Free energy of equilibrium polymers with rings on the square lattice

Each edge of the infinite square lattice is empty (0) or carries a bond (1). A vertex has Boltzmann weight 1 with no bond, one bond or two bonds in line; 2 with two bonds at a right angle; and is otherwise forbidden. Bound κ = lim Z^(1/N), where Z sums these weights on a rectangle of N vertices, with the outgoing edges free. The free energy per vertex is −kT ln κ.

Bounds are rounded outwards (lower ones down, upper ones up), and the gaps between them come from the printed numbers.

Let λₙ and μₙ be the growth factors of Z per row on an open strip and on a cylinder, with rows of n vertices. Building Z column by column instead uses a matrix S that is symmetric, because the weights are mirror symmetric. Rayleigh's principle for S, with half of a strip as trial vector, gives κ^(n−m) ≥ λₙ/λₘ for even m < n, and tr Sⁿ gives κⁿ ≤ μₙ for even n (Calkin–Wilf).

Each growth factor is the top eigenvalue of a transfer matrix T, in which a row stands for the n edges that lead to the next. Rows equivalent under spatial symmetry form one class. Entry (i, j) sums the weights of all rows of class j that can follow one of class i. Rows that are forbidden, or that nothing can follow, are left out.

With no vertices a row is one free edge, so λ₀ = 2.
Strip of 1, on 0, 1: T = [4 5; 5 1], so λ₁ = (5 + √109)/2 ≈ 7.7202.
Strip of 2, on 00, 01, 11: T = [8 20 13; 10 15 3; 13 6 1] has the characteristic factor x³ − 24x² − 244x + 1199, so λ₂ ≈ 30.679.
Cylinder of 2, joined both ways round, on 00, 01, 11: T = [4 10 9; 5 10 1; 9 2 1] has the characteristic factor x³ − 15x² − 79x + 648, so μ₂ ≈ 17.400.
Strip of 3, on 000, 001, 010, 011, 101, 111: T = [16 40 20 52 25 33; 20 29 26 39 5 7; 20 52 4 12 33 9; 26 39 6 11 7 3; 25 10 33 14 1 1; 33 14 9 6 1 1] maps (20, 15, 15, 12, 11, 9) to (2416, 1811, 1828, 1431, 1333, 1097), so 1431/12 ≤ λ₃ ≤ 1097/9. Numerically, λ₃ ≈ 120.74.
Cylinder of 3, on 000, 001, 011, 111: T = [8 30 39 13; 10 28 19 5; 13 19 11 1; 13 15 3 1] maps (40, 30, 23, 18) to (2351, 1767, 1361, 1057), so 1057/18 ≤ μ₃ ≤ 1361/23. Numerically, μ₃ ≈ 58.929.
Strip of 4, on 0000, 0001, 0010, 0011, 0101, 0110, 0111, 1001, 1011, 1111: T = [32 80 80 104 100 52 132 50 130 85; 40 58 102 77 75 66 99 10 28 19; 40 102 60 78 76 12 32 65 100 21; 52 77 78 89 29 18 27 15 24 7; 50 75 76 29 87 14 23 13 22 3; 52 132 24 36 28 4 12 85 42 9; 66 99 32 27 23 6 11 19 10 3; 50 20 130 30 26 85 38 2 6 5; 65 28 100 24 22 21 10 3 6 1; 85 38 42 14 6 9 6 5 2 1] maps (57, 43, 43, 34, 32, 34, 26, 32, 25, 20) to (27190, 20396, 20570, 16117, 15213, 16190, 12457, 15344, 11969, 9645), so 16117/34 ≤ λ₄ ≤ 9645/20. Numerically, λ₄ ≈ 476.71.
Cylinder of 4, on 0000, 0001, 0011, 0101, 0111, 1111: T = [16 80 104 50 132 49; 20 81 78 38 72 9; 26 78 69 14 24 5; 25 76 28 50 20 1; 33 72 24 10 12 1; 49 36 20 2 4 1] maps (24, 18, 14, 13, 11, 9) to (5823, 4397, 3485, 3239, 2695, 2183), so 2183/9 ≤ μ₄ ≤ 3239/13. Numerically, μ₄ ≈ 245.58.

Each eigenvalue lies between a Rayleigh quotient and the largest ratio (Tv)ᵢ/vᵢ of a positive vector (Collatz–Wielandt), and what follows uses those enclosures unrounded, or the exact values. The table skips some odd n, takes the best m, and gives the least gap so far in ln κ over the estimated entropy, Δ ≈ 1.04 per vertex.
n | m | κ ≥ | κ ≤ | gap/Δ | time
1 | 0 | 3.8600 | – | – | <0.01 s
2 | 0 | 3.9165 | 4.1714 | 6.1% | <0.01 s
3 | 2 | 3.9355 | – | 5.6% | <0.01 s
4 | 2 | 3.9418 | 3.9587 | 0.41% | <0.01 s
5 | 4 | 3.9439 | – | 0.36% | <0.01 s
6 | 4 | 3.9446 | 3.9462 | 0.039% | <0.01 s
8 | 6 | 3.94499 | 3.94514 | 0.0037% | <0.01 s
10 | 8 | 3.945033 | 3.945048 | 0.00037% | <0.01 s
12 | 10 | 3.9450375 | 3.9450390 | 3.7×10⁻⁵% | 0.03 s
14 | 12 | 3.94503795 | 3.94503811 | 3.9×10⁻⁶% | 0.1 s
16 | 14 | 3.945037999 | 3.945038016 | 4.1×10⁻⁷% | 0.8 s

Parity matters here: λ₂/λ₁ = 3.974 exceeds κ and μ₃^(1/3) = 3.891 is below κ.

Altogether 1.3724585864 ≤ ln κ ≤ 1.3724585908. With all weights raised to the powers 1 ∓ 0.0002, μ₁₆ gives κ ≤ 3.944778640 and κ ≤ 3.945297432. As ln κ is convex in that power, chords to κ ≥ 3.945037999 bound its slope, the mean log weight per vertex: 0.328726 ≤ ⟨ln w⟩ ≤ 0.328799. So the entropy has 1.043659 ≤ ln κ − ⟨ln w⟩ ≤ 1.043733.